Ising model on the cubic lattice of linked octahedra, with J₁, J₂, Y and h

The infinite cubic lattice of linked octahedra consists of the integer points (x, y, z) with exactly two coordinates divisible by 3, with metric R² = x² + y² + z². Each site has a spin σ = ±1, and H = Σ J σᵢσⱼ + Σ Y σᵢσⱼσₖσₗ − Σ h σᵢ, counting each pair once, with couplings labelled by symmetry class. Y acts on every image of the tetrahedron (−1,0,0), (1,0,0), (0,1,0), (0,0,1) (2 per site).

class | R² | example | pairs per site
1 | 1 | (1,0,0) to (2,0,0) | 1/2
2 | 2 | (1,0,0) to (0,1,0) | 2

Bound the ground-state energy per site, E₀, for (J₁, J₂, Y, h) = (4, 2, 1, 5), (4, −1, 1, 3) and (4, 1, −1, 1).

With spatial averages M = ⟨σ⟩, C = ⟨σᵢσⱼ⟩ and U = ⟨σᵢσⱼσₖσₗ⟩, the energy per site is E = (1/2)J₁C₁ + 2J₂C₂ + 2YU − hM. An inequality that holds in every state of a small cluster can be averaged over all the cluster's symmetry images. That makes it a linear constraint on these moments in any configuration, periodic or not. Below, a, b, c, … are the values on a cluster's sites, in order, and brackets give the classes of their pairs. Each step adds a constraint that the last optimum violates, and minimizes E again. The steps were picked from a wider search, with the final certificate known.

For (4, 2, 1, 5), E = −5M + 2C₁ + 4C₂ + 2U. Term by term, E ≥ −13 at the moments (M, C₁, C₂, U) = (1, −1, −1, −1).
On the pair a (1,0,0), b (0,1,0) [in class 2], L₁ = ⟨(1−a)(1−b)⟩ = 1 − 2M + C₂ ≥ 0. It was −2 at the last optimum; now linear programming gives E ≥ −8 at (0, −1, −1, −1).
On the equilateral triangle a (1,0,0), b (0,1,0), c (0,0,1) [all pairs in class 2], ⟨(a+b+c)²⟩ = 3 + 6C₂ ≥ 1, as the sum is odd, so L₂ = 1 + 3C₂ ≥ 0. It was −2; now E ≥ −7 at (1/3, −1, −1/3, −1).
On (1,0,0), (2,0,0) [in class 1], L₃ = ⟨(1−a)(1−b)⟩ = 1 − 2M + C₁ ≥ 0. It was −2/3; now E ≥ −17/3 at (1/3, −1/3, −1/3, −1).
On the tetrahedron a (−1,0,0), b (1,0,0), c (0,1,0), d (0,0,1), add these lines, whose means follow the arrows:
  ac + ad + bc + bd → 4C₂
  2abcd → 2U
Over 2⁴ states the least sum is −2, so L₄ = 1 + 2C₂ + U ≥ 0. It was −2/3; now E ≥ −9/2 at (1/2, 0, 0, −1).
On a (0,−1,0), b (−1,0,0), c (1,0,0), d (0,1,0), e (0,0,1), add:
  ab + ac + bd + cd → 4C₂
  2(abce + abde + acde + bcde) → 8U
Over 2⁵ states the least sum is −4, so L₅ = 1 + C₂ + 2U ≥ 0. It was −1; now E ≥ −13/3 at (1/3, −1/3, −1/3, −1/3).
The certificate is E + 13/3 = (1/2)L₁ + (5/6)L₂ + 2L₃ + L₅, in which no term is negative. From above, a search of periodic cells suggests σ = −1 only at (0,−1,0), (2,0,0), (0,1,0), (1,0,3), with periods (3,3,0), (3,0,3), (0,3,3) (12-site cell). Per cell 4 of 6 and 16 of 24 pairs are antiparallel, which matches the optimum, so E₀ = −13/3.
Relative to the ordering energy (a uniformly random configuration’s energy minus this one’s), 13/3, the gap went 200%, 85%, 62%, 31%, 3.8%, 0, and dropping one constraint reopens it to 15% (L₁), 31% (L₃) or 3.8% (L₅). Dropping just L₂ costs nothing. For general couplings the multipliers are (h − J₁)/2 on L₁, (J₁ + 4J₂ − 2Y − h)/6 on L₂, J₁/2 on L₃ and Y on L₅. Varying h alone, the proof holds for 4 ≤ h ≤ 10. Below 4 the structure is beaten by σ = −1 only where 3x + y + z ≡ 0, 1, 5 mod 6 (12-site cell), with moments (0, −1, −1/3, −1/3).

For (4, −1, 1, 3), E = −3M + 2C₁ − 2C₂ + 2U. With L₁ to L₅, E ≥ −6 at (0, −1, 1, −1).
On the sites of L₄, add:
  −(ac + ad + bc + bd) → −4C₂
  2abcd → 2U
Over 2⁴ states the least sum is −2, so L₆ = 1 − 2C₂ + U ≥ 0. It was −2; now E ≥ −18/5 at (0, −1, 1/5, −3/5).
On the regular octahedron a (0,0,−1), b (0,−1,0), c (−1,0,0), d (1,0,0), e (0,1,0), f (0,0,1), add:
  abcd + abce + abcf + abde + abdf + acde + acef + adef + bcdf + bcef + bdef + cdef → 12U
Over 2⁶ states the least sum is −4, so L₇ = 1 + 3U ≥ 0. It was −4/5; now E ≥ −10/3 at (0, −1, 1/3, −1/3).
The certificate is E + 10/3 = (3/2)L₃ + L₆ + (1/3)L₇ + (1/2)(1 + C₁). Take σ = −1 only where 3x + y + 3z ≡ 0, 2, 5 mod 6 (12-site cell). Per cell 6 of 6 and 8 of 24 pairs are antiparallel, which matches the optimum, so E₀ = −10/3.
Relative to the ordering energy, 10/3, the gap went 80%, 8.0%, 0, and dropping one constraint reopens it to 60% (L₃), 40% (L₆) or 8.0% (L₇). For general couplings the multipliers are h/2 on L₃, −J₂ on L₆, (J₂ + 2Y)/3 on L₇ and (J₁ − h)/2 on (1 + C₁). Varying h alone, the proof holds for 0 ≤ h ≤ 4. Above 4 the structure is beaten by σ = −1 only where z ≡ 1 mod 3 (6-site cell), with moments (2/3, 1/3, 1/3, −1/3).

For (4, 1, −1, 1), E = −M + 2C₁ + 2C₂ − 2U. With L₁ to L₇, E ≥ −14/3 at (0, −1, −1/3, 1).
On the sites of L₅, add:
  ab + ac + bd + cd → 4C₂
  −2(abce + abde + acde + bcde) → −8U
Over 2⁵ states the least sum is −4, so L₈ = 1 + C₂ − 2U ≥ 0. It was −4/3; now E ≥ −10/3 at (0, −1, −1/3, 1/3).
The certificate is E + 10/3 = (1/3)L₂ + (1/2)L₃ + L₈ + (3/2)(1 + C₁). Take σ = −1 only at (0,0,−1), (0,−1,0), (2,0,0), (0,1,0), (0,0,2), (1,0,3), with periods (3,3,0), (3,0,3), (0,3,3) (12-site cell). Per cell 6 of 6 and 16 of 24 pairs are antiparallel, which matches the optimum, so E₀ = −10/3.
Relative to the ordering energy, 10/3, the gap went 40%, 0, and dropping one constraint reopens it to 8.0% (L₂), 10% (L₃) or 40% (L₈). The simpler choice of σ = +1 everywhere has moments (1, 1, 1, 1), so the certificate's nonzero terms are L₂ = 4 and 1 + C₁ = 2, and it lies (1/3)·4 + (3/2)·2 = 13/3 above the lower bound.

The searches whose results were kept took 0.4 s.